Magnetization steps of spins 1 on a 15-site fragment of the honeycomb lattice

All 15 sites have spin s = 1. H = Σ J Sᵢ·Sⱼ over 15 bonds:
J = 1 on 1–2, 1–5, 2–6, 3–7, 4–5, 5–8, 6–7, 7–9, 8–10, 9–12, 10–13, 11–12, 11–14, 13–14, 14–15
Bound the lowest energy E(S) of each total spin. With M the total Sᶻ, which M are provably the ground state's in H − hM?

Bounds on E(S) are rounded outwards (lower ones down, upper ones up), and the largest ε is rounded up. Gaps, steps and percentages come from the printed numbers.

The polarized state has E(15) = 15×1 = 15. A magnon Σ uᵢS⁻ᵢ lowers this by ε if εuᵢ = Σⱼ J sⱼ(uᵢ − uⱼ). Here Σⱼ J sⱼ is 2 on {1,2,6,8…13}, 1 on {3,4,15} and 3 on {5,7,14}, which leads to ε(ε − 2)(ε² − 5ε + 3)²(ε³ − 5ε² + 6ε − 1)²(ε³ − 8ε² + 18ε − 10) = 0. The largest ε is the top root of ε³ − 8ε² + 18ε − 10, just under 4.4812. With each spin split into 2s spins 1/2, magnons are bosons whose hard cores and SᶻSᶻ repulsion (J > 0) only raise the energy, so E(15 − k) ≥ 15 − 4.4812k, and ε is the saturation field.

For S = 6, split H − 2M into solvable pieces, whose minima add up to a lower bound. S(A) sums the spins on the sites A, and a ⊗ b → c gives the sizes of two spins and of their sum. M′ is a piece's own M:
  S₁·S₂ − M′ is least at 1 ⊗ 1 → 0: −2 − 1×0 = −2; likewise S₂·S₆, S₈·S₁₀, S₉·S₁₂, S₁₀·S₁₃ and S₁₁·S₁₂
  0.5 S₅·S(1,4) − M′ is least at 1 ⊗ 2 → 1: 0.5×(−3) − 1×1 = −2.5; likewise S₅·S(4,8), S₇·S(3,6), S₇·S(3,9), S₁₄·S(11,15) and S₁₄·S(13,15)
  0.5 S₅·S(1,8) is least at 1 ⊗ 2 → 1: 0.5×(−3) = −1.5; likewise S₇·S(6,9) and S₁₄·S(11,13)
Bonds in several pieces get their full J: 2×0.5 = 1 on 1–5, 3–7 (and bonds equivalent by symmetry). The pieces' fields total 2×1 = 2 on every site. The sum is −6×2 − 6×2.5 − 3×1.5 = −31.5, so at M = S, E(S) ≥ −31.5 + 2S.

A moment bound minimizes ⟨H⟩ requiring only ⟨O†O⟩ ≥ 0 for spin polynomials O of a given degree (at degree 3, scalars and vectors on connected sites), and that S² acts as S(S+1) in the moments used. From degree 2 it also uses two facts about a sector's lowest state: ⟨[H, Sᵢ·Sⱼ×Sₖ]⟩ = 0, and ⟨[O, [H, O]]⟩ ≥ 0 for O = Σ c Sᵢ·Sⱼ. At S = 6 the sizes are 22 (<0.1 s), 996 (3 s) and 1582 (4 s) moments. Certified bounds on E(S), with the pieces retuned for each S:
S | multiplets | magnons ≥ | pieces ≥ | degree 1 ≥ | degree 2 ≥ | degree 3 ≥ | trial ≤
14 | 14 | 10.518 | 10.250 | −4.939 | 10.180 | 10.505 | 10.519
13 | 105 | 6.037 | 5.500 | −8.840 | 5.696 | 6.068 | 6.139
12 | 545 | 1.556 | 0.750 | −12.409 | 1.550 | 1.838 | 1.912
11 | 2170 | −2.925 | −3.750 | −15.651 | −2.256 | −1.921 | −1.717
10 | 6993 | −7.406 | −8.000 | −18.571 | −5.718 | −5.354 | −5.115
9 | 18,837 | −11.888 | −12.000 | −21.175 | −8.834 | −8.479 | −8.240
8 | 43,290 | −16.369 | −15.000 | −23.471 | −11.598 | −11.260 | −11.000
7 | 85,995 | −20.850 | −17.500 | −25.467 | −14.007 | −13.695 | −13.422
6 | 148,785 | −25.331 | −19.500 | −27.174 | −16.067 | −15.783 | −15.518
5 | 224,796 | −29.812 | −21.000 | −28.604 | −17.786 | −17.530 | −17.272
4 | 295,659 | −34.294 | −21.000 | −29.770 | −19.169 | −18.964 | −18.753
3 | 334,425 | −38.775 | −21.000 | −29.504 | −20.144 | −20.030 | −19.987
2 | 315,420 | −43.256 | −21.000 | −28.837 | −19.881 | −19.738 | −19.577
1 | 227,475 | −47.737 | −21.000 | −28.140 | −19.615 | −19.447 | −19.176
0 | 83,097 | −52.218 | −21.000 | −27.190 | −19.389 | −19.203 | −18.966

Relative to the spectrum's width, about 15 + 19.987 = 34.987, the worst gaps to the trial energies are 95.0% for magnons (at S = 0), 12% for pieces (at S = 7), 44% for degree 1 (at S = 14), 1.7% for degree 2 (at S = 10) and 0.78% for degree 3 (at S = 7).

M = S is lowest wherever its trial energy − hS is below the lower bound − hS′ of every other spin S′. That proves these steps below saturation:
  M = 3 between h = 0 and −18.964 + 19.987 = 1.023
  M = 12 between h = 1.912 + 1.921 = 3.833 and 6.068 − 1.912 = 4.156
  M = 13 between h = 6.139 − 1.838 = 4.301 and 10.518 − 6.139 = 4.379
  M = 14 between h = 10.519 − 6.068 = 4.451 and 15 − 10.519 = 4.481
The widest of these, at 1/5 of the full M, spans 23% of the saturation field. With the upper and lower bounds swapped, the same test shows that S = 0, 1 and 2 are never lowest at any h ≥ 0. The table leaves M = 4, 5, 6, 7, 8, 9, 10 and 11 undecided. The graph is bipartite, so Lieb–Mattis gives S = 3 at h = 0 without any numerics.